Ground-state phase diagram of the Ising model on the square bilayer

The infinite square bilayer consists of the integer points (x, y, z) with z = 0 or 1, with metric R² = x² + y² + z². Each site has a spin σ = ±1, and H = Σ J σᵢσⱼ − Σ h σᵢ, counting each pair once, with couplings labelled by symmetry class.

class | R² | example | pairs per site
1 | 1 | (0,0,0) to (1,0,0), Δz = 0 | 2
1′ | 1 | (0,0,0) to (0,0,1), Δz = ±1 | 1/2
5 | 5 | (0,0,0) to (2,1,0), Δz = 0 | 4

Bound the ground-state energy per site, E₀, for all real J₁, J₁′, J₅ and h.

With spatial averages M = ⟨σ⟩ and C = ⟨σᵢσⱼ⟩, the energy per site is E = −hM + 2J₁C₁ + (1/2)J₁′C₁′ + 4J₅C₅. An inequality that holds in every state of a small cluster can be averaged over all the cluster's symmetry images. That makes it a linear constraint on these moments in any configuration, periodic or not. Below, a, b, c, … are the values on a cluster's sites, in order, and brackets give the classes of their pairs. A star marks the image under reversal of all spins.

On the pair a (0,0,0), b (2,1,0) [in class 5], L₁ = ⟨(1−a)(1−b)⟩ = 1 − 2M + C₅ ≥ 0.
On (0,0,0), (0,0,1) [in class 1′], L₂ = ⟨(1−a)(1−b)⟩ = 1 − 2M + C₁′ ≥ 0.
On (0,0,0), (1,0,0) [in class 1], L₃ = ⟨(1−a)(1−b)⟩ = 1 − 2M + C₁ ≥ 0.
On the 4-site cluster a (−1,−1,0), b (0,0,0), c (1,0,0), d (0,1,0) [bc, bd in class 1; ab, cd in a further class 2′, with R² = 2; ac, ad in 5], ⟨(a−b+c+d−1)²⟩ = 5 − 4M − 4C₁ + 4C₅ ≥ 1, as the sum is odd, so L₄ = 1 − M − C₁ + C₅ ≥ 0.
On the sites of L₄, ⟨(b+c+d−a−1)²⟩ = 5 − 4M + 4C₁ − 4C₅ ≥ 1, so L₅ = 1 − M + C₁ − C₅ ≥ 0.
On the parallelogram a (1,1,0), b (−1,0,0), c (0,0,0), d (0,1,0) [bc, cd, da in 1; ab in 5], one of a ≠ b, b = c, c = d, d = a must fail. Their failure rates obey (1 + C₅)/2 + 3(1 − C₁)/2 ≥ 1, or L₆ = 2 − 3C₁ + C₅ ≥ 0.
On a (0,1,0), b (0,0,0), c (1,2,0), d (2,0,0) [ab in 1; bc, cd, da in 5], one of a ≠ b, b = c, c = d, d = a must fail. Their failure rates obey (1 + C₁)/2 + 3(1 − C₅)/2 ≥ 1, or L₇ = 2 + C₁ − 3C₅ ≥ 0.
On a (0,0,0), b (1,0,0), c (2,0,0), d (0,1,0), e (1,1,0), add these lines, whose means follow the arrows:
  −(a + b + d + e) → −4M
  2bc + ab + ad + be + de → 6C₁
  −2cd → −2C₅
  ae − bd → 0, in class 2′
Over 2⁵ states the least sum is −4, so L₈ = 2 − 2M + 3C₁ − C₅ ≥ 0.
On a (1,−1,0), b (−1,0,0), c (0,0,0), d (1,0,0), e (2,1,0), f (0,2,0), add:
  −(a + b + e + f) → −4M
  −(ad + bc) → −2C₁
  ab + ae + bf + ce + df + ef → 6C₅
Over 2⁶ states the least sum is −4, so L₉ = 2 − 2M − C₁ + 3C₅ ≥ 0.

These and their starred images, with the obvious 1 − C₁′ ≥ 0, enclose a polytope with 17 vertices, listed here up to reversal. As E is linear, its least value at a vertex bounds E₀ from below.

vertex | k with Lₖ = 0 | M | C₁ | C₁′ | C₅ | E
I | 1, 2, 3, 4, 5, 6, 7 | 1 | 1 | 1 | 1 | (4J₁ + J₁′ + 8J₅ − 2h)/2
II | 2, 2*, 6, 7 | 0 | 1 | −1 | 1 | (4J₁ − J₁′ + 8J₅)/2
III | 1, 1*, 3, 3*, 8, 8*, 9, 9* | 0 | −1 | 1 | −1 | (J₁′ − 4J₁ − 8J₅)/2
IV | 1, 1*, 2, 2*, 3, 3*, 8, 8*, 9, 9* | 0 | −1 | −1 | −1 | (−4J₁ − J₁′ − 8J₅)/2
V | 1, 4, 9 | 1/3 | 1/3 | 1 | −1/3 | (4J₁ + 3J₁′ − 8J₅ − 2h)/6
VI | 1, 2, 4, 9 | 1/3 | 1/3 | −1/3 | −1/3 | (4J₁ − J₁′ − 8J₅ − 2h)/6
VII | 3, 5, 8 | 1/3 | −1/3 | 1 | 1/3 | (3J₁′ + 8J₅ − 4J₁ − 2h)/6
VIII | 2, 3, 5, 8 | 1/3 | −1/3 | −1/3 | 1/3 | (8J₅ − 4J₁ − J₁′ − 2h)/6
IX | 4, 4*, 6, 9, 9* | 0 | 1/2 | 1 | −1/2 | (2J₁ + J₁′ − 4J₅)/2
X | 2, 2*, 4, 4*, 6, 9, 9* | 0 | 1/2 | −1 | −1/2 | (2J₁ − J₁′ − 4J₅)/2
XI | 5, 5*, 7, 8, 8* | 0 | −1/2 | 1 | 1/2 | (J₁′ + 4J₅ − 2J₁)/2
XII | 2, 2*, 5, 5*, 7, 8, 8* | 0 | −1/2 | −1 | 1/2 | (4J₅ − 2J₁ − J₁′)/2

Periodic structures realize these:
I: σ = +1 everywhere.
II: σ = −1 only where z ≡ 1 mod 2 (2-site cell).
III: σ = −1 only where x + y ≡ 0 mod 2 (4-site cell).
IV: σ = −1 only where x + y + z ≡ 0 mod 2 (4-site cell).
V: σ = −1 only where y ≡ 0 mod 3 (6-site cell).
VI: σ = −1 only where y + z ≡ 0 mod 3 (6-site cell).
VII: σ = −1 only where x − y ≡ 0 mod 3 (6-site cell).
VIII: σ = −1 only where x − y + z ≡ 0 mod 3 (6-site cell).
IX: σ = −1 only where y ≡ 0, 1 mod 4 (8-site cell).
X: σ = −1 only where y + 2z ≡ 0, 1 mod 4 (8-site cell).
XI: σ = −1 only where 2x + y ≡ 0, 1 mod 4 (8-site cell).
XII: σ = −1 only where 2x + y + 2z ≡ 0, 1 mod 4 (8-site cell).

As all 17 are realized, the bound is always exact. A realized vertex is a ground state wherever no adjacent vertex (in brackets) is lower, for example:
X: J₁ + J₁′ + 6J₅ ≥ h (I), J₁ + J₁′ + 6J₅ + h ≥ 0 (I*), J₁ + 6J₅ ≥ 0 (II), 3J₁ + 2J₅ ≤ 0 (IV), J₁′ + 2J₅ ≥ J₁ + h (VI), J₁′ + 2J₅ + h ≥ J₁ (VI*), J₁′ ≥ 0 (IX).
XI: 3J₁ + 2J₅ ≥ h (I), 3J₁ + 2J₅ + h ≥ 0 (I*), J₁ + 6J₅ ≤ 0 (III), J₁ ≥ 2J₅ + h (VII), J₁ + h ≥ 2J₅ (VII*), J₁′ ≤ 0 (XII).
XII: 3J₁ + J₁′ + 2J₅ ≥ h (I), 3J₁ + J₁′ + 2J₅ + h ≥ 0 (I*), 3J₁ + 2J₅ ≥ 0 (II), J₁ + 6J₅ ≤ 0 (IV), J₁ + J₁′ ≥ 2J₅ + h (VIII), J₁ + J₁′ + h ≥ 2J₅ (VIII*), J₁′ ≥ 0 (XI).

The last table starts from the box in which each moment has its own range, and admits the Lₖ by cluster size. It counts the region's vertices and those that a structure realizes. The searches whose results were kept took 0.1 s, with candidate clusters and inequalities already listed.

inequalities | vertices | realized | relative volume
none | 16 | 2 | 6.97
up to 2 sites | 9 | 5 | 1.74
up to 4 sites | 13 | 9 | 1.09
up to 5 sites | 15 | 13 | 1.04
up to 6 sites | 17 | 17 | 1.00